Where Temple's bound loses for ¹Σ⁺, ³Σ⁺ and ³Π in CH₂⁶⁺ (line, R = 1 bohr)

Two electrons move in the continuum around fixed nuclei: C, H(1) and H(2) lie on a line in that order, with spacing R, where R = 1. In atomic units Ĥ = h₁ + h₂ + 1/r₁₂, with h = −∇²/2 − 6/r_C − 1/r_H(1) − 1/r_H(2). Energies omit the nuclear repulsion, 1/1 + 6/1 + 6/2 = 10. The point group is C∞v, of whose rotations about the z axis only multiples of 45° are used to sort the states. In each of the sectors ¹Σ⁺ (totally symmetric), ³Σ⁺ and ³Π (transforming like x), the levels are E₀ ≤ E₁ ≤ …, with each multiplet counted once. How is a trial function's residual spread over kinetic energy, and what does weighting it gain?

Bounds are rounded outwards (lower ones and ρ down, upper ones up), and gaps and percentages come from the printed numbers. Gaps, w and w·m are rounded up, and shares of ‖r‖² down.

Certified lower bounds on the levels of h include −19.505 (1σ), −6.776 (2σ), −5.863 (1π), −5.552 (3σ), −4.125 (4σ), −3.352 (2π) and −2.852 (3π). Their sums bound the levels of Ĥ, as the repulsion is positive. Bazley's projection, 1/r₁₂ ≥ (Q r₁₂ Q)⁻¹ with Q spanned by the pairs of 44 orbitals, restores part of it:

sector | some low configurations without repulsion | Bazley's E₀ ≥ | Bazley's E₁ ≥
¹Σ⁺ | (1σ)² −39.010, 1σ 2σ −26.281, 1σ 3σ −25.057 | −35.657 | −24.991
³Σ⁺ | 1σ 2σ −26.281, 1σ 3σ −25.057, 1σ 4σ −23.630 | −25.117 | −23.873
³Π | 1σ 1π −25.368, 1σ 2π −22.857, 1σ 3π −22.357 | −24.067 | −22.151

For a normalized ψ of K symmetrized correlated Gaussians, λ = ⟨Ĥ⟩ is an upper bound and r = (Ĥ − λ)ψ is the residual. If λ < ρ ≤ E₁, then (Ĥ − E₀)(Ĥ − ρ) ≥ 0, which gives Temple's E₀ ≥ λ − ‖r‖²/(ρ − λ). Even with half its kinetic energy, h is certified to stay above −40. So with T the electrons' kinetic energy and any s > 0, Ĥ + c ≥ (T + s)/2 for c = 80 + s/2. Dividing the product by Ĥ + c discounts the residual's short wavelengths, and gives the weighted bound E₀ ≥ λ − μ(ρ + c)/(ρ − λ) for a certified μ ≥ 2⟨r|(T + s)⁻¹|r⟩. Both norms are rounded up far enough to cover the rounding of λ.

Both norms come from m(t) = ⟨r|exp(−tT)|r⟩, in which kinetic energies above about 1/t are damped: ‖r‖² = m(0), and μ must be at least 2∫exp(−st)m(t)dt over t > 0. That integrand is convex, so trapezoids overestimate it, and any μ ≥ Σ w·m will do. The weight w is exp(−st) times the lengths of the intervals beside t, with 2/s for the unbounded one. Each sector's first table has m for several bases, and that sum for the largest, all rounded up. Its second compares some smaller bases' gaps with their error, estimated by the height δ of their λ above the best one.

¹Σ⁺ has ρ = −24.991, s = 20 and c = 90:

t | m, K = 8 | m, K = 32 | m, K = 128 | w | w·m
0 | 147 | 24.9 | 5.97 | 5.00×10⁻⁸ | 2.99×10⁻⁷
5×10⁻⁸ | not computed | not computed | 0.811 | 2.00×10⁻⁷ | 1.63×10⁻⁷
2×10⁻⁷ | not computed | not computed | 0.143 | 9.50×10⁻⁷ | 1.36×10⁻⁷
1×10⁻⁶ | not computed | 3.59 | 0.0196 | 4.80×10⁻⁶ | 9.41×10⁻⁸
5×10⁻⁶ | not computed | 1.09 | 0.00433 | 1.90×10⁻⁵ | 8.23×10⁻⁸
2×10⁻⁵ | 37.3 | 0.447 | 0.00184 | 9.50×10⁻⁵ | 1.75×10⁻⁷
0.0001 | 12.3 | 0.121 | 0.000675 | 0.000480 | 3.24×10⁻⁷
0.0005 | 4.32 | 0.0271 | 0.000210 | 0.00189 | 3.97×10⁻⁷
0.002 | 1.47 | 0.00667 | 5.49×10⁻⁵ | 0.00913 | 5.02×10⁻⁷
0.01 | 0.225 | 0.00132 | 6.91×10⁻⁶ | 0.0393 | 2.72×10⁻⁷
0.05 | 0.0202 | 0.000175 | 4.62×10⁻⁷ | 0.0516 | 2.39×10⁻⁸

The sum is at most 2.47×10⁻⁶. With μ = 2.48×10⁻⁶ and λ = −35.4141130 the gap is 2.48×10⁻⁶·65.009/10.4231130 ≤ 0.0000155, against Temple's 5.97/10.4231130 ≤ 0.573. So E₀ ∈ [−35.4141285, −35.4141130].

K | λ | δ | ‖r‖² | μ | Temple gap/δ | weighted gap/δ
2 | −34.655 | 0.759 | 632 | 1.63 | 86 | 14
4 | −35.227 | 0.187 | 434 | 0.432 | 227 | 15
8 | −35.396 | 0.0181 | 147 | 0.0439 | 781 | 15
16 | −35.4121 | 0.00201 | 89.5 | 0.00501 | 4273 | 16
32 | −35.41398 | 0.000133 | 24.9 | 0.000337 | 17962 | 16

³Σ⁺ has ρ = −23.873, s = 20 and c = 90:

t | m, K = 16 | m, K = 64 | m, K = 256 | w | w·m
0 | 113 | 18.4 | 5.53 | 2.00×10⁻⁷ | 1.11×10⁻⁶
2×10⁻⁷ | not computed | not computed | 0.428 | 1.00×10⁻⁶ | 4.28×10⁻⁷
1×10⁻⁶ | not computed | not computed | 0.0720 | 4.80×10⁻⁶ | 3.46×10⁻⁷
5×10⁻⁶ | not computed | 1.67 | 0.0194 | 1.90×10⁻⁵ | 3.69×10⁻⁷
2×10⁻⁵ | 40.6 | 0.733 | 0.00699 | 9.50×10⁻⁵ | 6.65×10⁻⁷
0.0001 | 12.7 | 0.239 | 0.00282 | 0.000480 | 1.36×10⁻⁶
0.0005 | 3.90 | 0.0555 | 0.00116 | 0.00189 | 2.20×10⁻⁶
0.002 | 1.26 | 0.0157 | 0.000410 | 0.00913 | 3.75×10⁻⁶
0.01 | 0.249 | 0.00314 | 8.02×10⁻⁵ | 0.0393 | 3.16×10⁻⁶
0.05 | 0.0376 | 0.000435 | 9.46×10⁻⁶ | 0.0516 | 4.89×10⁻⁷

The sum is at most 1.39×10⁻⁵. With μ = 1.39×10⁻⁵ and λ = −25.106852 the gap is 1.39×10⁻⁵·66.127/1.233852 ≤ 0.000745, against Temple's 5.53/1.233852 ≤ 4.49. So E₀ ∈ [−25.107597, −25.106852].

K | λ | δ | ‖r‖² | μ | Temple gap/δ | weighted gap/δ
2 | −24.360 | 0.747 | 390 | 1.21 | 1072 | 220
4 | −24.835 | 0.272 | 184 | 0.183 | 703 | 46
8 | −25.008 | 0.0989 | 199 | 0.162 | 1773 | 95
16 | −25.082 | 0.0249 | 113 | 0.0429 | 3754 | 94

³Π has ρ = −22.151, s = 20 and c = 90 (its Gaussians also reach ³Φ, which Bazley's bound puts above −21.055):

t | m, K = 8 | m, K = 32 | m, K = 128 | w | w·m
0 | 145 | 25.0 | 7.46 | 1.00×10⁻⁶ | 7.46×10⁻⁶
1×10⁻⁶ | not computed | not computed | 0.370 | 5.00×10⁻⁶ | 1.85×10⁻⁶
5×10⁻⁶ | not computed | 2.76 | 0.112 | 1.90×10⁻⁵ | 2.13×10⁻⁶
2×10⁻⁵ | 69.9 | 0.986 | 0.0442 | 9.50×10⁻⁵ | 4.20×10⁻⁶
0.0001 | 25.4 | 0.284 | 0.0139 | 0.000480 | 6.68×10⁻⁶
0.0005 | 4.63 | 0.0730 | 0.00389 | 0.00189 | 7.36×10⁻⁶
0.002 | 1.31 | 0.0220 | 0.00120 | 0.00913 | 1.10×10⁻⁵
0.01 | 0.313 | 0.00492 | 0.000298 | 0.0393 | 1.18×10⁻⁵
0.05 | 0.0530 | 0.000839 | 4.88×10⁻⁵ | 0.0516 | 2.52×10⁻⁶

The sum is at most 5.50×10⁻⁵. With μ = 5.50×10⁻⁵ and λ = −24.05324 the gap is 5.50×10⁻⁵·67.849/1.90224 ≤ 0.00197, against Temple's 7.46/1.90224 ≤ 3.93. So E₀ ∈ [−24.05521, −24.05324].

K | λ | δ | ‖r‖² | μ | Temple gap/δ | weighted gap/δ
2 | −23.291 | 0.762 | 365 | 1.25 | 420 | 98
4 | −23.858 | 0.195 | 264 | 0.349 | 793 | 71
8 | −24.022 | 0.0312 | 145 | 0.0577 | 2484 | 67

At most 2.72 m(t) of ‖r‖² can lie at kinetic energies T < 1/t, so the rest lies higher. That share is shown for the largest basis, using a lower bound on its ‖r‖². The table also gives the factors by which the error and the two norms fall as K grows, and the enclosure's width relative to the ionization energy (the ion's ground energy, from a separate trial function, less this level's upper bound: −19.503 + 35.414 = 15.911 for ¹Σ⁺, −19.503 + 25.106 = 5.603 for ³Σ⁺, −19.503 + 24.053 = 4.550 for ³Π).

sector | share of ‖r‖² | K | δ falls by | μ by | ‖r‖² by | width | seconds for the largest basis
¹Σ⁺ | 1 − 2.72·0.143/5.96 ≥ 93% at T > 5000000 | 8 → 32 | 136 | 130 | 5.9 | 0.000097% | 11
³Σ⁺ | 1 − 2.72·0.428/5.52 ≥ 78% at T > 5000000 | 4 → 16 | 11 | 4.3 | 1.6 | 0.013% | 42
³Π | 1 − 2.72·0.370/7.45 ≥ 86% at T > 1000000 | 2 → 8 | 24 | 22 | 2.5 | 0.043% | 23